Exactly solvable pieces for the SU(3) Heisenberg model on a six-coordinated tetragonal net, J = (2/3, 1, 1/3)

SU(3) spins, each with three colours, sit on an infinite six-coordinated tetragonal net. Its 3D cell has eight sites (A1 to A8), and A3(0,0,−1) is A3 shifted by (0,0,−1) cells. Each cell's 24 bonds form three symmetry classes:
class 1, J₁ = 2/3: A1–A2, A1–A3(0,0,−1), A2–A5(0,0,1), A3–A5(0,0,−1), A4–A6(0,0,1), A4–A7, A6–A8(0,0,1), A7–A8(0,0,−1) (making chains)
class 2, J₂ = 1: A1–A2(0,0,−1), A1–A3, A2–A5, A3–A5, A4–A6, A4–A7(0,0,1), A6–A8, A7–A8 (making chains)
class 3, J₃ = 1/3: A1–A4, A1–A4(0,0,1), A2–A7(0,−1,1), A2–A7(0,−1,2), A3–A6(1,0,0), A3–A6(1,0,1), A5–A8(1,−1,0), A5–A8(1,−1,1) (making chains)
H = Σ J Pᵢⱼ counts each bond once, and Pᵢⱼ swaps two sites' colours. Bound the ground-state energy per site, e.

Decimal bounds are rounded outwards (lower ones down, upper ones up). Gaps and percentages come from the printed numbers.

Let pₖ be the mean of ⟨P⟩ over class k. The classes have 1, 1 and 1 bonds per site, so e = (2/3)p₁ + p₂ + (1/3)p₃. An operator inequality on a small piece, averaged over its symmetry copies, constrains p₁, p₂ and p₃ in any state. Minimizing e under such constraints gives a lower bound. A piece's sites are numbered as listed. The sum C of all swaps within a set equals Σ (column − row) over the boxes of its Young diagram, which has at most three rows, and subsets' diagrams combine by the Littlewood–Richardson rule. Diagrams are given by row lengths, in the order of the C terms.

Single bonds allow −1 ≤ p₁, p₂, p₃ ≤ 1, so e ≥ −2, with the optimum p = (−1, −1, −1).

Stars.
(a) On the four-arm star {A1, A2, A3, A2(0,0,−1), A3(0,0,−1)}, P₁₂+P₁₃+P₁₄+P₁₅ = C(1…5) − C(2…5) has minimum −2, at [2,2,1] [2,2] (C = −2, 0) and [3,1,1] [3,1] (C = 0, 2), and next −1, at [4,1] [4] (C = 5, 6). Its bonds 1–2, 1–5 (class 1) and 1–3, 1–4 (class 2) give 2p₁ + 2p₂ ≥ −2, which the last optimum's −4 violates.
(b) The four-arm star {A1, A3, A4, A2(0,0,−1), A4(0,0,1)} has the levels of (a). Its bonds 1–2, 1–4 (class 2) and 1–3, 1–5 (class 3) give 2p₂ + 2p₃ ≥ −2, which the last optimum's −4 violates.
By (a) and (b), e = (1/3)(2p₁ + 2p₂) + (1/6)(2p₂ + 2p₃) ≥ −2/3 − 1/3 = −1, now at p = (0, −1, 0).

Complete multipartite pieces.
(c) On the square {A1, A5, A2, A3} (opposite corners first), P₁₃+P₁₄+P₂₃+P₂₄ = C(1…4) − C(3,4) − C(1,2) has minimum −2, at [2,1,1] [2] [1,1] (C = −2, 1, −1) and [2,2] [2] [2] (C = 0, 1, 1), up to swapping like groups of sites, and next 0, for example at [2,1,1] [1,1] [1,1] (C = −2, −1, −1). Its bonds 1–3 (class 1) and 1–4, 2–3, 2–4 (class 2) give p₁ + 3p₂ ≥ −2, which the last optimum's −3 violates.
The new optimum also rests on a piece of an earlier kind.
(d) On the six-arm star {A1, A2, A3, A4, A2(0,0,−1), A3(0,0,−1), A4(0,0,1)}, P₁₂+P₁₃+P₁₄+P₁₅+P₁₆+P₁₇ = C(1…7) − C(2…7) has minimum −2, at [3,3,1] [3,3] (C = 1, 3), [4,2,1] [4,2] (C = 3, 5) and [5,1,1] [5,1] (C = 7, 9), and next −1. Its bonds 1–2, 1–6 (class 1), 1–3, 1–5 (class 2) and 1–4, 1–7 (class 3) give 2p₁ + 2p₂ + 2p₃ ≥ −2, which the last optimum's −2 just meets.
By (a), (d) and (c), e = (1/12)(2p₁ + 2p₂) + (1/6)(2p₁ + 2p₂ + 2p₃) + (1/6)(p₁ + 3p₂) ≥ −1/6 − 1/3 − 1/3 = −5/6, now at p = (−1/2, −1/2, 0).

Trial states give upper bounds.
A group of n sites, antisymmetrized in n colours, has P = −1 inside. Between groups of n and m sites with s colours in common, ⟨P⟩ = s/(nm).
Colour {A1, A3} with 1,2, {A2, A5} with 2,3, {A4, A6} with 2,3, {A7, A8} with 1,2, {A1(0,0,1), A3(0,0,1)} with 1,2, {A2(0,0,1), A5(0,0,1)} with 1,3, {A4(0,0,1), A6(0,0,1)} with 1,3 and {A7(0,0,1), A8(0,0,1)} with 1,2, and repeat by (1,0,0), (0,1,0) and (0,0,2). Then p₁ = (12 × 1/4 + 4 × 1/2)/16 = 5/16, p₂ = (8 × (−1) + 8 × 1/4)/16 = −3/8 and p₃ = 1/4, so e ≤ −1/12 < −0.0833.
Colour {A1, A3, A5} with 1,2,3, {A2, A1(0,0,1)} with 1,2, {A4, A6, A7(0,0,1)} with 1,2,3, {A7, A8} with 1,3, {A2(0,0,1), A3(0,0,1), A5(0,0,1)} with 1,2,3 and {A4(0,0,1), A6(0,0,1), A8(0,0,1)} with 1,2,3, and repeat by (1,0,0), (0,1,0) and (0,0,2). Then p₁ = 1/3, p₂ = (10 × (−1) + 6 × 1/3)/16 = −1/2 and p₃ = (1/4 + 15 × 1/3)/16 = 21/64, so e ≤ −97/576 < −0.1684.
Random colours have e = 2/3, and the second state gains 481/576 on that.

Each row keeps the pieces above it, except in the last column. Gaps run from the exact fractions above to the −97/576 of the second state, relative to that gain.
pieces added | inequalities kept for these pieces (the strongest for each left side) | e ≥ | gap | e ≥ from these and single bonds
single bonds | 6 | −2.0000 | 219% | −2.0000
stars | 16 | −1.0000 | 99.6% | −1.0000
complete multipartite pieces | 5 | −0.8334 | 80% | −1.0000
The last column also rests on:
  2p₁ + 2p₂ ≥ −2, from equal weights on the square {A1, A5, A2, A2(0,0,−1)} (opposite corners first)
  p₁ + p₂ + 2p₃ ≥ −2, from equal weights on the square {A1, A1(0,0,1), A2, A4(0,0,1)} (opposite corners first)
  for complete multipartite pieces, e = (1/6)(2p₁ + 2p₂) + (1/6)(p₁ + 3p₂) + (1/6)(p₁ + p₂ + 2p₃) ≥ −1/3 − 1/3 − 1/3 = −1
Of the inequalities kept in all rows together, 15 aren't printed above, as no bound in the table needs them.

So −0.8334 ≤ e ≤ −0.1684. The second state leaves slack 5/3 in (a), 223/96 in (d) and 5/6 in (c). Multiplied by 1/12, 1/6 and 1/6, that is 21%, 58% and 21% of the gap of 383/576. With e ≤ −97/576, single bonds and the lettered inequalities force p₂ ≤ 0.748.

With unweighted pieces alone, the bound depends on the number of colours as follows:
colours | inequalities that decide | e ≥
2 | 2p₁ + 2p₂ ≥ −1 (four-arm star); 2p₂ + 2p₃ ≥ −1 (four-arm star) | −1/2
3 | 2p₁ + 2p₂ ≥ −2 (four-arm star); 2p₁ + 2p₂ + 2p₃ ≥ −2 (six-arm star); p₁ + 3p₂ ≥ −2 (square) | −5/6
4 | 2p₁ + 2p₂ + 2p₃ ≥ −3 (six-arm star); 2p₁ + 4p₂ ≥ −4 (complete bipartite graph of 2 + 3 sites) | −7/6
5 | p₁ ≥ −1 (bond); p₂ ≥ −1 (bond); 2p₁ + 2p₂ + 2p₃ ≥ −4 (six-arm star) | −5/3
6 | p₁ ≥ −1 (bond); p₂ ≥ −1 (bond); 2p₁ + 2p₂ + 2p₃ ≥ −5 (six-arm star) | −11/6
8 | p₁ ≥ −1 (bond); p₂ ≥ −1 (bond); p₃ ≥ −1 (bond) | −2